The anatomy of a DQG certificate for dinitrogen trioxide (N₂O₃), (6e, 5o)

The model geometry is planar Cs, with these bond lengths in Å: N1–O1 1.16; N1–N2 1.65; N2–O2 1.18; N2–O3 1.18. Angles: O2–N2–N1 112°, O3–N2–N1 114°, O1–N1–N2 109°. Dihedral: O2–N2–N1–O1 0°. H is the Coulomb Hamiltonian of 6 electrons in the 5 natural orbitals of a ¹A′ CASSCF/cc-pVDZ solution, with 16 inner orbitals (16 a′) kept full. This finite model is defined by its integrals in double precision, and its lower bounds say nothing about the continuum.

Orbitals (Cs labels; main atomic weights):
1 (a″): π(N2–O2, N2–O3); N2 2p 56%, O2 2p 23%
2 (a″): nonbonding π; O3 2p 51%, O2 2p 48%
3 (a″): π(N1–O1); O1 2p 56%, N1 2p 42%
4 (a″): π*(N–O); N1 2p 23%, N2 2p 21%, O1 2p 21%
5 (a″): π*(N–O, N–N); N1 2p 33%, O1 2p 22%, N2 2p 22%

The determinant Φ with occupations |22200⟩ lies at −333.2598 hartree. E is H's lowest singlet eigenvalue, in millihartree (mEh) from there, and −E will be called the correlation energy. Which spin and symmetry blocks of the D, Q and G conditions carry the lower bound, and which squares hold its slack?

Energy bounds are rounded outwards (lower ones down, upper ones up). The gaps and percentages that follow come from the printed numbers, except the channels' shares in Φ and Ψ, which are rounded to add up to 100%.

⟨H⟩ is linear in the one- and two-electron density matrices (the moments), so its minimum under conditions that every state obeys is a lower bound, here certified in interval arithmetic. The minimizing moments are called the optimum. With annihilators a, occupations n = a†a and their total N, ⟨B†B⟩ ≥ 0 for any linear combination B of monomials aa (D), a†a† (Q) or a†a (G). For aaa (T1) or a†aa (T2), the three-electron terms cancel in ⟨B†B + BB†⟩ ≥ 0. T2′ is ⟨B†B + CC†⟩ ≥ 0, where C is of type a†aa and B adds single annihilators to it. The moments are spin-invariant, and obey the sum rules ⟨X(N − 6)⟩ = ⟨XS_z⟩ = 0 for X = 1 or a†a. So the 6 electrons form 6 singlet and 9 triplet pairs, and the 4 holes 3 and 3. The singlet operators are P(p,q) = (a_p↑a_q↓ + a_q↑a_p↓)/√2, P(p,p) = a_p↑a_p↓ and C(p,q) = (a†_p↑a_q↑ + a†_p↓a_q↓)/√2, and the triplets are represented by R(p,q) = a_p↑a_q↑ and M(p,q) = a†_p↑a_q↓. Each condition thus splits into a singlet and a triplet channel, which are matrices with a row for each operator.

Full CI (50 ¹A′ functions) gives a state Ψ with the leading weights |22200⟩ 0.898, |22011⟩ 0.024, |20211⟩ 0.020, |20220⟩ 0.019, |22002⟩ 0.013, |22020⟩ 0.012 and occupations 1.988, 1.905, 1.897, 0.118, 0.092. Ψ proves E ≤ −97.2562 and is numerically exact, so a lower bound's gap to that is its own slack. DQG gives E ≥ −97.935 in 0.03 s, a gap of 0.6788 mEh, or 0.70% of the correlation energy.

The multipliers found write H − L = Σ w B†B, with L the bound and w ≥ 0 in mEh, up to the sum rules and the spin average. So in Φ the squares add up to −L = 97.935 mEh. These are the largest, with the leading terms of each normalized B (all such details are uncertified).
block | terms of B that annihilate Φ | its other terms | w | ⟨B†B⟩ in Φ | product
G singlet A′ | 0.56 C(3,5) + 0.54 C(3,4) + 0.31 C(4,5) + … | 0.34 C(3,3) − 0.17 C(1,1) − 0.17 C(2,2) + 0.13 C(5,3) + 0.13 C(4,3) + … | 653 | 0.034 | 22.2
Q singlet A′ | 0.73 P†(2,2) + 0.38 P†(1,4) + 0.37 P†(1,1) + … | −0.13 P†(4,5) + 0.13 P†(4,4) + 0.07 P†(5,5) | 572 | 0.039 | 22.3
D singlet A′ | 0.64 P(4,5) + 0.59 P(5,5) + 0.42 P(4,4) + … | 0.22 P(3,3) + … | 195 | 0.050 | 9.75
Q singlet A′ | 0.94 P†(3,3) + 0.16 P†(3,4) + 0.14 P†(3,5) + … | 0.15 P†(4,5) + 0.12 P†(5,5) + 0.11 P†(4,4) | 165 | 0.049 | 8.09
That is 64% of the sum.

In Ψ they add up to the gap, and the bound would be exact if every B annihilated Ψ. These are the largest there.
block | terms of B that annihilate Φ | its other terms | w | ⟨B†B⟩ in Ψ | product
D singlet A′ | 0.73 P(4,5) − 0.47 P(5,5) − 0.44 P(4,4) + … | −0.21 P(2,2) − 0.07 P(1,1) + … | 114 | 0.0011 | 0.125
G singlet A′ | 0.56 C(3,5) + 0.54 C(3,4) + 0.31 C(4,5) + … | 0.34 C(3,3) − 0.17 C(1,1) − 0.17 C(2,2) + 0.13 C(5,3) + 0.13 C(4,3) + … | 653 | 0.00017 | 0.111
G singlet A′ | 0.50 C(3,5) − 0.41 C(4,5) − 0.31 C(5,4) + … | −0.45 C(3,3) + 0.26 C(2,2) + 0.20 C(1,1) + 0.10 C(5,3) + 0.09 C(4,3) + … | 424 | 0.00017 | 0.0721
G triplet A′ | 0.60 M(1,5) − 0.59 M(1,4) + 0.46 M(2,2) + … | −0.05 M(5,1) + 0.05 M(4,1) + 0.01 M(4,2) + … | 528 | 0.00011 | 0.0581
That is 54% of the sum.

Each channel's share of those two sums, over all its squares before rounding, and the bound without it:
channel | rows | in Φ | in Ψ | E ≥ without it | factor on the gap
D singlet | 15 | 15% | 22% | −98.524 | ×1.87
D triplet | 10 | < 1% | < 1% | −97.935 | ×1.00
Q singlet | 15 | 34% | 12% | −112.91 | ×23.1
Q triplet | 10 | < 1% | 10% | −98.389 | ×1.67
G singlet | 25 | 44% | 44% | −112.58 | ×22.6
G triplet | 25 | 7% | 12% | −98.360 | ×1.63

Without the Q singlet, the optimum violates Q, for example on orbitals 1 [π(N2–O2, N2–O3)], 2 [nonbonding π] and 4 [π*(N–O)]. Take B₁ = a†₄↑a†₄↓, B₂ = a†₂↑a†₂↓ and B₃ = a†₁↑a†₁↓.
rounded mean of | Ψ | optimum
B₁†B₁ = (1−n₄↑)(1−n₄↓) = 1 − n₄↑ − n₄↓ + n₄↑n₄↓ | 0.917 | 0.894
B₂†B₂ = (1−n₂↑)(1−n₂↓) = 1 − n₂↑ − n₂↓ + n₂↑n₂↓ | 0.047 | 0.048
B₃†B₃ = (1−n₁↑)(1−n₁↓) = 1 − n₁↑ − n₁↓ + n₁↑n₁↓ | 0.006 | 0.008
B₁†B₂ = a₄↓a₄↑a†₂↑a†₂↓ = a†₂↑a†₂↓a₄↓a₄↑ | −0.137 | −0.153
B₁†B₃ = a₄↓a₄↑a†₁↑a†₁↓ = a†₁↑a†₁↓a₄↓a₄↑ | −0.040 | −0.078
B₂†B₃ = a₂↓a₂↑a†₁↑a†₁↓ = a†₁↑a†₁↓a₂↓a₂↑ | 0.016 | −0.021
For B = B₁ + 3B₂ + 4B₃, the last column gives ⟨B†B⟩ = 0.894 + 9×0.048 + 16×0.008 − 6×0.153 − 8×0.078 − 24×0.021 = −0.592, against 0.678 in Ψ.

Without the G singlet, the optimum violates G, for example on orbitals 2 [nonbonding π], 3 [π(N1–O1)], 4 [π*(N–O)] and 5 [π*(N–O, N–N)]. Take B₁ = a†₄↓a₂↓, B₂ = a†₂↑a₄↑ and B₃ = a†₃↓a₅↓.
rounded mean of | Ψ | optimum
B₁†B₁ = n₂↓(1−n₄↓) = n₂↓ − n₂↓n₄↓ | 0.926 | 0.932
B₂†B₂ = (1−n₂↑)n₄↑ = n₄↑ − n₂↑n₄↑ | 0.032 | 0.053
B₃†B₃ = (1−n₃↓)n₅↓ = n₅↓ − n₃↓n₅↓ | 0.028 | 0.052
B₁†B₂ = a†₂↓a₄↓a†₂↑a₄↑ = a†₂↑a†₂↓a₄↓a₄↑ | −0.137 | −0.154
B₁†B₃ = a†₂↓a₄↓a†₃↓a₅↓ = a†₂↓a†₃↓a₅↓a₄↓ | 0.004 | 0.193
B₂†B₃ = a†₄↑a₂↑a†₃↓a₅↓ = −a†₃↓a†₄↑a₅↓a₂↑ | −0.001 | 0.002
For B = B₁ + 2B₂ − 3B₃, the last column gives ⟨B†B⟩ = 0.932 + 4×0.053 + 9×0.052 − 4×0.154 − 6×0.193 − 12×0.002 = −0.186, against 0.746 in Ψ.

Without the D singlet, the optimum violates D, for example on orbitals 3 [π(N1–O1)] and 5 [π*(N–O, N–N)]. Take B₁ = a₃↓a₃↑ and B₂ = a₅↓a₅↑.
rounded mean of | Ψ | optimum
B₁†B₁ = n₃↑n₃↓ | 0.9481 | 0.9480
B₂†B₂ = n₅↑n₅↓ | 0.0222 | 0.0119
B₁†B₂ = a†₃↑a†₃↓a₅↓a₅↑ | −0.1155 | −0.1160
In the last column the cross term's size exceeds the Cauchy–Schwarz limit √(0.9480×0.0119) = 0.1062. For B = B₁ + 7B₂, ⟨B†B⟩ = 0.9480 + 49×0.0119 − 14×0.1160 = −0.0929, against 0.4189 in Ψ.

Without the Q triplet, the optimum violates Q, for example on orbitals 1 [π(N2–O2, N2–O3)], 2 [nonbonding π], 3 [π(N1–O1)], 4 [π*(N–O)] and 5 [π*(N–O, N–N)]. Take B₁ = a†₃↑a†₄↑, B₂ = a†₃↑a†₅↑ and B₃ = a†₁↑a†₂↑.
rounded mean of | Ψ | optimum
B₁†B₁ = (1−n₃↑)(1−n₄↑) = 1 − n₃↑ − n₄↑ + n₃↑n₄↑ | 0.0252 | 0.0240
B₂†B₂ = (1−n₃↑)(1−n₅↑) = 1 − n₃↑ − n₅↑ + n₃↑n₅↑ | 0.0235 | 0.0222
B₃†B₃ = (1−n₁↑)(1−n₂↑) = 1 − n₁↑ − n₂↑ + n₁↑n₂↑ | 0.0000 | 0.0010
B₁†B₂ = −(1 − n₃↑)a†₅↑a₄↑ | −0.0240 | −0.0235
B₁†B₃ = a₄↑a₃↑a†₁↑a†₂↑ = a†₁↑a†₂↑a₄↑a₃↑ | 0.0000 | 0.0030
B₂†B₃ = a₅↑a₃↑a†₁↑a†₂↑ = a†₁↑a†₂↑a₅↑a₃↑ | 0.0000 | 0.0032
For B = B₁ + B₂ − B₃, the last column gives ⟨B†B⟩ = 0.0240 + 0.0222 + 0.0010 − 2×0.0235 − 2×0.0030 − 2×0.0032 = −0.0122, against 0.0007 in Ψ.

Without the G triplet, the optimum violates G, for example on orbitals 2 [nonbonding π] and 3 [π(N1–O1)]. Take B₁ = a†₃↑a₃↓ and B₂ = a†₂↑a₂↓.
rounded mean of | Ψ | optimum
B₁†B₁ = (1−n₃↑)n₃↓ = n₃↓ − n₃↑n₃↓ | 0.00060 | 0.00075
B₂†B₂ = (1−n₂↑)n₂↓ = n₂↓ − n₂↑n₂↓ | 0.00048 | 0.00034
B₁†B₂ = a†₃↓a₃↑a†₂↑a₂↓ = a†₂↑a†₃↓a₃↑a₂↓ | −0.00044 | −0.00092
In the last column the cross term's size exceeds the Cauchy–Schwarz limit √(0.00075×0.00034) = 0.00050. For B = B₁ + B₂, ⟨B†B⟩ = 0.00075 + 0.00034 − 2×0.00092 = −0.00075, against 0.00020 in Ψ.

Adding three-index channels to DQG, one at a time:
added | rows | E ≥ | gap closed | seconds
T1 doublet | 40 | −97.3948 | 80% | 0.05
T1 quartet | 10 | −97.935 | 0% | 0.04
T2′ doublet | 130 | −97.2581 | 99.7% | 0.2
T2′ quartet | 50 | −97.3360 | 88% | 0.06
all four | 230 | −97.2571 | 99.9% | 0.3